Casimir inequalities for the spin-5/2 Heisenberg chain

Each site n ∈ ℤ has a spin Sₙ of length 5/2 (ħ = 1), and

H = Σₙ Sₙ·Sₙ₊₁.

Bound the ground-state energy per site, e, in exact rationals by adding angular momenta.

Bounds and percentage ranges are rounded outwards (lower ends down, upper ends up), but a fraction's decimal after ≈ is rounded to the nearest. The gap and percentages come from the printed bounds.

Averaged over n, let x = ⟨Sₙ·Sₙ₊₁⟩, so that e = x. A block here is two groups of spins, with one coupling inside each and one between them. The pairs in a group of total length A add up to [A(A + 1) − Σs(s + 1)]/2, and groups of lengths A ≥ B have a scalar product in [−B(A + 1), AB]. A block's lowest level is a linear inequality on the means, and a linear program combines these.

Single bonds give x ≥ −35/4, so e ≥ −35/4 = −8.75.

Blocks of three spins:
- S₂·(S₁ + S₃) ≥ −5/2×(5 + 1), so x ≥ −15/2 (the last optimum had −35/4).
Then e = x ≥ −15/2 = −7.5. An optimal point is x = −15/2. Such blocks of four, five or six gain nothing in x alone.

All two-group blocks of up to six among seven consecutive spins, with 6 unknowns, stay at −15/2.

From above, take products of blocks in which two groups at full length are coupled to their least total spin. The projection theorem gives the moments, and a bond between blocks has their product. Periods of 1, 2, 3, 4 and 6 sites were searched.
- Single spins, repeated every two sites: point S₁ up and S₂ down. Then x = −25/4, so e ≤ −25/4 = −6.25.
- Pairs: nothing lower was found.
- Up to five spins, repeated every six sites: couple S₁ + S₃ (spin 5) with S₂ to total spin 5/2, pointing up, so that, for example, ⟨S₁·S₂⟩ = −15/2, ⟨Sᶻ₁⟩ = 15/7 and ⟨Sᶻ₂⟩ = −25/14; likewise S₄ + S₆ with S₅, pointing down. Then x = (−4×15/2 − 2×225/49)/6 = −320/49, so e ≤ −320/49 ≈ −6.5306.

Numerically, weighted clusters of 5 spins certify e ≥ −7.323 (0.1 s), and a matrix-product state of bond dimension 32 certifies e ≤ −7.191 (1 s). The gap between the rational bounds −15/2 and −320/49 is 0.969, about 13% of |e| ≈ 7.191. By the numerical bounds, the rational lower bound's own error is 18 to 32% of that gap.

The matrix-product state has x = −7.191 (uncertified).